Temple and Lehmann bounds for an exponential wall in the p wave

In the continuum in three dimensions, H = −∇² + V(r) (ħ = 1, mass ½), with V(r) = 0.25e^r. Bound the lowest level E with ℓ = 1, using N-term polynomials in r² times r² e^(−0.35r²) as reduced radial functions. Errors are relative to the kinetic energy.

Bounds are rounded outwards (lower ones down, upper ones up), and Temple's parameter ρ is rounded down. Errors and the gap come from the printed numbers.

Temple's bound, E ≥ ⟨H⟩ − σ²/(ρ − ⟨H⟩) with σ² = ⟨H²⟩ − ⟨H⟩², follows from (H − E)(H − ρ) ≥ 0. It needs a ρ above ⟨H⟩ and no higher than the rest of this sector's spectrum. Interval arithmetic shows V ≥ −0.581 + 0.579121r². That harmonic potential, a constant plus b²r² with b = 0.761, adds b(4n + 5) to that constant for n nodes. It therefore has its second level at −0.581 + 0.761·9 ≈ 6.268, so take ρ = 6.268. For reference, node counting gives 3.54337610 < E < 3.54337612, with a kinetic energy near 1.81. The tables give the N-term Ritz upper bound, that state's variance and Temple bound, and Lehmann's lower bound. Brackets give errors from the middle of the node count's interval.

For u = r² e^(−0.35r²), Hu/u = 3.5 − 0.49r² + 0.25e^r. ⟨r²⟩ = 25/7 ≈ 3.57143 and ⟨e^r⟩ ≈ 7.23431, so ⟨H⟩ ≈ 3.55858. The square is 12.25 − 3.43r² + 0.2401r⁴ + 0.0625e^(2r) + 1.75e^r − 0.245r²e^r, so ⟨H²⟩ ≈ 12.25000 − 12.25000 + 4.28750 + 4.91833 + 12.66005 − 9.07877 ≈ 12.7871 and σ² ≈ 0.1236. Temple subtracts 0.1236/2.709 ≈ 0.04563.
With u normalized and r²u added, the matrices of 1, H and H² are S ≈ [[1, 3.57143], [3.57143, 17.8571]], H ≈ [[3.55858, 13.014], [13.014, 83.6033]] and G ≈ [[12.7871, 49.8859], [49.8859, 459.944]]. From the unrounded entries, Ritz's equation is λ² − 10.6216λ + 25.1161 ≈ 0. Lehmann's bound, the best Temple bound in the span, is the root below ρ of det(G − ρH − λ(H − ρS)), here λ² − 13.5957λ + 35.5579 ≈ 0.
N | Ritz | its σ² | its Temple bound | Lehmann
1 | 3.5586 (0.84%) | 0.124 | 3.512 (1.7%) | 3.512 (1.7%)
2 | 3.5534 (0.55%) | 0.0755 | 3.525 (1.0%) | 3.5339 (0.52%)
3 | 3.54400 (0.034%) | 0.0136 | 3.5390 (0.24%) | 3.5402 (0.18%)
4 | 3.54349 (0.0063%) | 0.00173 | 3.54285 (0.029%) | 3.54296 (0.023%)
6 | 3.5433772 (0.000060%) | 0.000105 | 3.543338 (0.0021%) | 3.543351 (0.0014%)
8 | 3.54337625 (7.7×10⁻⁶%) | 0.0000104 | 3.5433724 (0.00020%) | 3.5433736 (0.00014%)
At N = 8 (1.4 s), the Ritz state's innermost 1% of probability carries 13% of σ², and its outermost 1% carries 75%. The node count's ρ = 6.78 would take Lehmann's bound to 3.5433742 (0.00011%).

With ρ = 6.268, the table gives at best 3.5433736 ≤ E ≤ 3.54337625, a gap of 0.00015%.